Building Bazley's bound for ¹Σ⁺, ³Σ⁺ and ³Π in NBe⁹⁺ at R = 1.25 bohr

Two electrons move in the continuum around fixed nuclei: N and Be are a distance R apart, where R = 1.25. In atomic units Ĥ = h₁ + h₂ + 1/r₁₂, with h = −∇²/2 − 7/r_N − 4/r_Be. Energies omit the nuclear repulsion, 28/1.25 = 22.4. The point group is C∞v, of whose rotations about the z axis only multiples of 45° are used to sort the states. In each of the sectors ¹Σ⁺ (totally symmetric), ³Σ⁺ and ³Π (transforming like x), the levels are E₀ ≤ E₁ ≤ …, with each multiplet counted once. Which configurations carry the lower bound on E₀?

Bounds are rounded outwards (lower ones down, upper ones up). Gaps and percentages come from the printed numbers.

The states of h below −3.96 are counted by the eigenvalues above 1 of its Birman–Schwinger kernel. Expanding that in 1300 Sturmians, with a bound on the rest, shows that eigenvalue number 19 is at most 0.964, so there are only 18: 8×σ + 4×π + δ. Gaussian orbitals |i⟩ approximate those, and 2×π + 4×σ more, marked °, allow for correlation. Bounds on their residuals prove h ≥ Σ eᵢ|i⟩⟨i| − 3.96(1 − P), where P projects on all 26. These are the main ones used below, with their radius about the centre of charge, their mean inverse distance from each kind of centre (which shows where they sit) and their e:

orbital | √⟨r²⟩ | ⟨1/r_N⟩ | ⟨1/r_Be⟩ | e
1σ | 0.513 | 7.00 | 0.80 | −27.720
2σ | 0.828 | 0.91 | 3.79 | −13.820
3σ | 0.722 | 1.77 | 1.60 | −9.576
1π | 0.829 | 1.75 | 0.83 | −9.234
4σ | 1.1 | 1.83 | 0.61 | −8.505
2π | 1.1 | 0.96 | 1.20 | −6.500
5σ | 1.5 | 0.72 | 1.11 | −5.857
3π | 1.7 | 0.86 | 0.56 | −4.756
6σ | 1.7 | 0.78 | 0.89 | −4.624
8σ | 2.0 | 0.87 | 0.43 | −4.354
4π | 1.6 | 0.77 | 0.82 | −4.113
5π° | 1.0 | 1.77 | 1.47 | −2.903
9σ° | 1.2 | 1.19 | 1.80 | −2.475
6π° | 1.1 | 2.56 | 0.93 | −1.072
10σ° | 0.93 | 2.85 | 2.57 | −0.646
12σ° | 1.0 | 6.33 | 1.05 | 0.648

Without repulsion a configuration has its bare energy, the sum of its e. A state with an electron outside P is only known to lie above −27.720 − 3.96 = −31.680, a ceiling on every bound from these orbitals. Bazley's projection restores part of the repulsion: by Cauchy–Schwarz, 1/r₁₂ is at least the operator that is (Q r₁₂ Q)⁻¹ on a set Q of configurations and 0 elsewhere, so that replacement lowers every level. A bound is set either by an eigenvalue of the matrix inside Q or by something left outside. Q starts from the lowest configuration. Each later step adds the lowest one outside if that holds the bound down, and otherwise the one that gains most at that step. The first few give a certificate: with their bare energies D on a diagonal and a rounded matrix M ≥ Q r₁₂ Q, completing squares in D + M⁻¹ − x leaves as many negative ones as there are eigenvalues below x. That is done with the exact M⁻¹ and shown rounded, without terms under 0.0005, and rounding M and x can leave it a little below the table's row for the same configurations. The conclusions use each table's last row, and not these short certificates.

¹Σ⁺ has 12·13/2 (σ⊗σ) + 6·7/2 (π⊗π) + 1·2/2 (δ⊗δ) = 100 configurations. From above, 128 correlated Gaussians give −51.1984, which leaves 4.2416 to recover from bare (1σ)².

added to Q | its bare energy | bound set by | E₀ ≥ | recovered
(1σ)² | −27.720 − 27.720 = −55.440 | Q's matrix | −52.242 | 75.4%
1σ 12σ° | −27.720 + 0.648 = −27.072 | Q's matrix | −52.171 | 77.1%
1σ 4σ | −27.720 − 8.505 = −36.225 | Q's matrix | −52.075 | 79.3%
1σ 8σ | −27.720 − 4.354 = −32.074 | Q's matrix | −52.019 | 80.7%
1σ 3σ | −27.720 − 9.576 = −37.296 | Q's matrix | −51.970 | 81.8%
1σ 6σ | −27.720 − 4.624 = −32.344 | Q's matrix | −51.944 | 82.4%
1σ 10σ° | −27.720 − 0.646 = −28.366 | Q's matrix | −51.923 | 82.9%
all 100 |  | Q's matrix | −51.665 | 89.0%

For the first three, with x = −52.092:

rows of M | rows of M⁻¹, to four decimals | diagonal of D + M⁻¹ − x
0.314  −0.071  −0.071 | 3.3632  0.4155  0.3738 | 0.0152
−0.071  0.697  −0.136 | 0.4155  1.5359  0.3018 | 26.5559
−0.071  −0.136  0.790 | 0.3738  0.3018  1.3514 | 17.2184

The quadratic form is about 26.556(v₂ + 0.016v₁ + 0.011v₃)² + 17.215(v₃ + 0.021v₁)² + 0.0008v₁². Outside Q nothing is below 1σ 2σ at −41.540, so E₀ ≥ −52.092, against the table's −52.075.

³Σ⁺ has 12·11/2 (σ⊗σ) + 6·5/2 (π⊗π) = 81 configurations. From above, 256 correlated Gaussians give −40.6427, which leaves 0.8973 to recover from bare 1σ 2σ.

added to Q | its bare energy | bound set by | E₀ ≥ | recovered
1σ 2σ | −27.720 − 13.820 = −41.540 | Q's matrix | −40.718 | 91.6%
1σ 3σ | −27.720 − 9.576 = −37.296 | Q's matrix | −40.694 | 94.3%
1σ 5σ | −27.720 − 5.857 = −33.577 | Q's matrix | −40.688 | 95.0%
1σ 9σ° | −27.720 − 2.475 = −30.195 | Q's matrix | −40.682 | 95.6%
2σ 3σ | −13.820 − 9.576 = −23.396 | Q's matrix | −40.679 | 96.0%
2σ 4σ | −13.820 − 8.505 = −22.325 | Q's matrix | −40.676 | 96.3%
2σ 10σ° | −13.820 − 0.646 = −14.466 | Q's matrix | −40.674 | 96.5%
all 81 |  | Q's matrix | −40.665 | 97.5%

For the first three, with x = −40.689:

rows of M | rows of M⁻¹, to four decimals | diagonal of D + M⁻¹ − x
1.217  −0.198  −0.128 | 0.8610  0.1997  0.0650 | 0.0100
−0.198  0.852  0.005 | 0.1997  1.2201  0.0116 | 4.6131
−0.128  0.005  1.680 | 0.0650  0.0116  0.6002 | 7.7122

The quadratic form is about 7.712(v₃ + 0.008v₁ + 0.002v₂)² + 4.613(v₂ + 0.043v₁)² + 0.0008v₁². Outside Q nothing is below 1σ 4σ at −36.225, so E₀ ≥ −40.689, against the table's −40.688.

³Π has 12·6 (σ⊗π) + 6·1 (π⊗δ) = 78 configurations. From above, 256 correlated Gaussians give −35.4394, which leaves 1.5146 to recover from bare 1σ 1π.

added to Q | its bare energy | bound set by | E₀ ≥ | recovered
1σ 1π | −27.720 − 9.234 = −36.954 | Q's matrix | −35.653 | 85.9%
1σ 3π | −27.720 − 4.756 = −32.476 | Q's matrix | −35.621 | 88.0%
1σ 6π° | −27.720 − 1.072 = −28.792 | Q's matrix | −35.585 | 90.4%
1σ 2π | −27.720 − 6.500 = −34.220 | Q's matrix | −35.558 | 92.2%
1σ 5π° | −27.720 − 2.903 = −30.623 | Q's matrix | −35.544 | 93.1%
1π 4σ | −9.234 − 8.505 = −17.739 | Q's matrix | −35.537 | 93.6%
1σ 4π | −27.720 − 4.113 = −31.833 | Q's matrix | −35.533 | 93.8%
all 78 |  | Q's matrix | −35.492 | 96.5%

For the first three, with x = −35.588:

rows of M | rows of M⁻¹, to four decimals | diagonal of D + M⁻¹ − x
0.770  −0.185  −0.103 | 1.3867  0.2254  0.2526 | 0.0207
−0.185  1.539  −0.358 | 0.2254  0.7539  0.3312 | 3.8659
−0.103  −0.358  0.885 | 0.2526  0.3312  1.2933 | 8.0893

The quadratic form is about 8.089(v₃ + 0.031v₁ + 0.041v₂)² + 3.852(v₂ + 0.056v₁)² + 0.0008v₁². Outside Q nothing is below 1σ 2π at −34.220, so E₀ ≥ −35.588, against the table's −35.585.

Taking out of the full Q every configuration with an orbital of one symmetry lowers the bounds by:

orbitals | ¹Σ⁺ | ³Σ⁺ | ³Π
σ | 3.775 (to bare (1σ)²) | 0.875 (to bare 1σ 2σ) | 1.462 (to bare 1σ 1π)
π | 0.079 | 0.002 | 1.462 (to bare 1σ 1π)
δ | under 0.001 | unused | 0.003

The full bounds took 9.0 s. In the vector that attains each (uncertified), the slack comes from the projected repulsion and from replacing h by e. Those two parts reach from the unrounded bound up to that vector's own true energy, and so need not add up to the gap to the Gaussians' upper bound. That gap is also given relative to the ionization energy (the ion's ground energy, from a separate trial function, less this level's upper bound: −27.706 + 51.198 = 23.492 for ¹Σ⁺, −27.706 + 40.642 = 12.936 for ³Σ⁺, −27.706 + 35.439 = 7.733 for ³Π).

sector | leading weights | true − projected repulsion | ⟨h₁ + h₂⟩ − bare | gap
¹Σ⁺ | (1σ)² 0.996, 1σ 4σ 0.00093, 1σ 12σ° 0.00080 | 4.1483 − 3.6987 = 0.4496 | 0.0424 | 0.4666 (2.0%)
³Σ⁺ | 1σ 2σ 0.997, 1σ 3σ 0.0022, 1σ 5σ 0.00012 | 0.8651 − 0.8632 = 0.0019 | 0.0214 | 0.0223 (0.17%)
³Π | 1σ 1π 0.981, 1σ 2π 0.012, 1σ 3π 0.0039 | 1.4285 − 1.3917 = 0.0368 | 0.0325 | 0.0526 (0.68%)